Relaxation rate of a facilitated spin chain with a softened constraint

In equilibrium the sites of an infinite chain independently hold 0 or 1, with probabilities 1/3 and 2/3. Site i is redrawn at rate 1 if at least one of the sets {i − 1, i + 1}, {i − 1, i + 3} and {i + 1, i + 3} holds only 1's, and at rate 1/10 otherwise. Bound the generator's gap Δ.

All bounds are rounded outwards (lower ones down, upper ones up). The percentage width comes from the printed bounds, as does the percentage after “at least”, which is rounded down.

Minus the generator is H = Σhᵢ, where hᵢ = g(1 − average over site i), and the rate g depends on the context, which is written with a dot for that site. Comparison with independent sites gives Δ ≥ 1/10.

On 2 free sites (in parentheses) between fixed ones, the slowest blocks of H are
0(00,01,10,11)000: [[4,−2,−2,0], [−1,3,0,−2], [−1,0,3,−2], [0,−1,−1,2]]/30, eigenvalues 0, 1/10 (×2), 1/5
0(00,01,10,11)001 (and 3 more with this spectrum): [[4,−2,−2,0], [−1,3,0,−2], [−1,0,21,−20], [0,−1,−10,11]]/30, characteristic polynomial x(10x − 1)(100x² − 120x + 17), eigenvalues 0, 1/10, (6 − √19)/10, (6 + √19)/10
0(00,01,10,11)011 (and 3 more with this spectrum): [[4,−2,−2,0], [−1,21,0,−20], [−1,0,21,−20], [0,−10,−10,20]]/30, characteristic polynomial x(10x − 7)(10x² − 15x + 2), eigenvalues 0, (15 − √145)/20, 7/10, (15 + √145)/20
0(00,01,10,11)101 (and 1 more with this spectrum): [[22,−20,−2,0], [−10,12,0,−2], [−1,0,21,−20], [0,−1,−10,11]]/30, eigenvalues 0, 1/10, 1, 11/10
0(00,01,10,11)111 (and 3 more with this spectrum): [[22,−20,−2,0], [−10,30,0,−20], [−1,0,21,−20], [0,−10,−10,20]]/30, eigenvalues 0, 1/2, 1, 8/5

On 3 free sites, the slowest blocks of H are
0(000,001,010,011,100,101,110,111)000: [[6,−2,−2,0,−2,0,0,0], [−1,5,0,−2,0,−2,0,0], [−1,0,5,−2,0,0,−2,0], [0,−1,−1,4,0,0,0,−2], [−1,0,0,0,5,−2,−2,0], [0,−1,0,0,−1,22,0,−20], [0,0,−1,0,−1,0,4,−2], [0,0,0,−1,0,−10,−1,12]]/30, characteristic polynomial x(10x − 1)²(5x − 1)²(250x³ − 375x² + 125x − 11), eigenvalues 0, 1/10 (×2), 0.145, 1/5 (×2), 0.283, …
0(000,001,010,011,100,101,110,111)001 (and 1 more with this spectrum): [[6,−2,−2,0,−2,0,0,0], [−1,5,0,−2,0,−2,0,0], [−1,0,23,−20,0,0,−2,0], [0,−1,−10,13,0,0,0,−2], [−1,0,0,0,5,−2,−2,0], [0,−1,0,0,−1,22,0,−20], [0,0,−1,0,−1,0,22,−20], [0,0,0,−1,0,−10,−10,21]]/30, eigenvalues 0, 1/10, 0.140, 0.181, 0.255, …

Upper bounds. A test function Σₓe^(ikx)uₓ gives Δ ≤ f/S, its Dirichlet form over its variance, per site. Below, [w] is 1 where the string w occurs and 0 elsewhere. For u = [0000] at k = 0, f sums probability × rate × |change|² over one direction of each move that contributes: 000(1→0)000 2/2187 × 1/30 × 16; 000(1→0)001 4/2187 × 1/30 × 9; 000(1→0)01 4/729 × 1/30 × 4; 000(1→0)100 4/2187 × 1/30 × 1; 000(1→0)101 8/2187 × 1/3 × 1; 000(1→0)110 8/2187 × 1/30 × 1; 000(1→0)111 16/2187 × 1/3 × 1; 100(1→0)000 4/2187 × 1/30 × 9; 100(1→0)001 8/2187 × 1/30 × 4; 100(1→0)01 8/729 × 1/30 × 1; 10(1→0)000 4/729 × 1/30 × 4; 10(1→0)001 8/729 × 1/30 × 1; 1(1→0)000 4/243 × 1/30 × 1. S is the Fourier sum of the covariances at all distances, and both come from unrounded values. The best few distinct bounds from each length of string, with k the best multiple of π/2 or π/3 for each u:
u | mean | covariance at distance 0, 1, … | k | S | f | Δ ≤
[0] | 1/3 | 2/9 | 0 | 2/9 | 23/135 | 23/30
[00] | 1/9 | 8/81, 2/81 | 0 | 4/27 | 32/405 | 8/15
[01] | 2/9 | 14/81, −4/81 | π | 22/81 | 97/405 | 97/110
[000] | 1/27 | 26/729, 8/729, 2/729 | 0 | 46/729 | 113/3645 | 113/230
[101] | 4/27 | 92/729, −16/729, 8/729 | π | 140/729 | 548/3645 | 137/175
[0000] | 1/81 | 80/6561, 26/6561, 8/6561, 2/6561 | 0 | 152/6561 | 284/32805 | 71/190
[00000] | 1/243 | 242/59049, 80/59049, 26/59049, 8/59049, … | 0 | 158/19683 | 0.00343 | 0.428
[000000] | 1/729 | 0.00137, 0.000455, 80/531441, 26/531441, … | 0 | 0.00272 | 0.00133 | 0.489
Optimizing u on 2, 3, 7, 9 sites (2, 4, 64, 256 parameters, 0.5 s) gives Δ ≤ 0.531, 0.439, 0.301, 0.299 at k = 0.

Lower bounds. Let εₘ be the least nonzero level of m consecutive terms with the worst fixed boundary. Terms more than 3 apart commute, so their products are ≥ 0, and ‖h‖ ≤ 1. Squaring the block and adding its translates, as Knabe did, then gives Δ ≥ (mεₘ − 3²)/(m − 3), which no length below makes positive. More flexibly, a semidefinite program makes Σᵢⱼhᵢhⱼ/(m − |i − j|) − γΣhᵢ/m + Y⊗1 − 1⊗Y ≥ 0 on the block, where Y acts on the excited states of m − 1 terms, within each class of strings that they connect. Over all translates Y cancels and only distant products are missing, so H² ≥ γH and Δ ≥ γ.
m | largest matrix | εₘ ≥ | that boundary | unknowns in Y | γ | seconds
4 | 16 | 1/10 | 0…000 | 448 | 0.192 | 0.1
5 | 32 | 1/10 | 0…000 | 1920 | 0.262 | 2
6 | 64 | 1/10 | 0…000 | 7936 | 0.281 | 60
7 | 128 | 0.099999 | 0…000 | – | not run | 0.08
8 | 256 | 0.099999 | 0…000 | – | not run | 0.4

What mattered at m = 5. Each version of that inequality is limited by a worst block state (uncertified), whose products at distance 0, 1, … add up to about the best γ, in units of its energy. With Y = 0 it has 67, 12, 1, 19, 1% of its energy on successive terms, whereas Y forces equal shares.
version | % of its energy in the leading contexts | products by distance | γ
Y = 0 | 0·111: 40, 1·111: 11, 0·101: 11, 0·011: 8, the rest: 30 | 0.710, −0.218, 0.054, −0.618, 0.017 | none
no products beyond distance 3 | 0·000: 17, 0·111: 11, 0·001: 10, 1·011: 8, the rest: 54 | 0.401, −0.105, 0.068, −0.149 | 0.215
full | 0·000: 21, 0·001: 14, 0·111: 11, 1·000: 9, the rest: 45 | 0.319, −0.072, 0.061, −0.074, 0.029 | 0.262

So 0.281 ≤ Δ ≤ 0.299, a width of 6.0% of the upper bound. The level ε₈ ≤ 0.100001, with ≈0, ≈0, ≈0, ≈0, ≈0, ≈0, ≈0, 100% of its energy on successive terms (averaged over its degenerate states), lies at least 64% below Δ: the ends put it inside the bulk gap.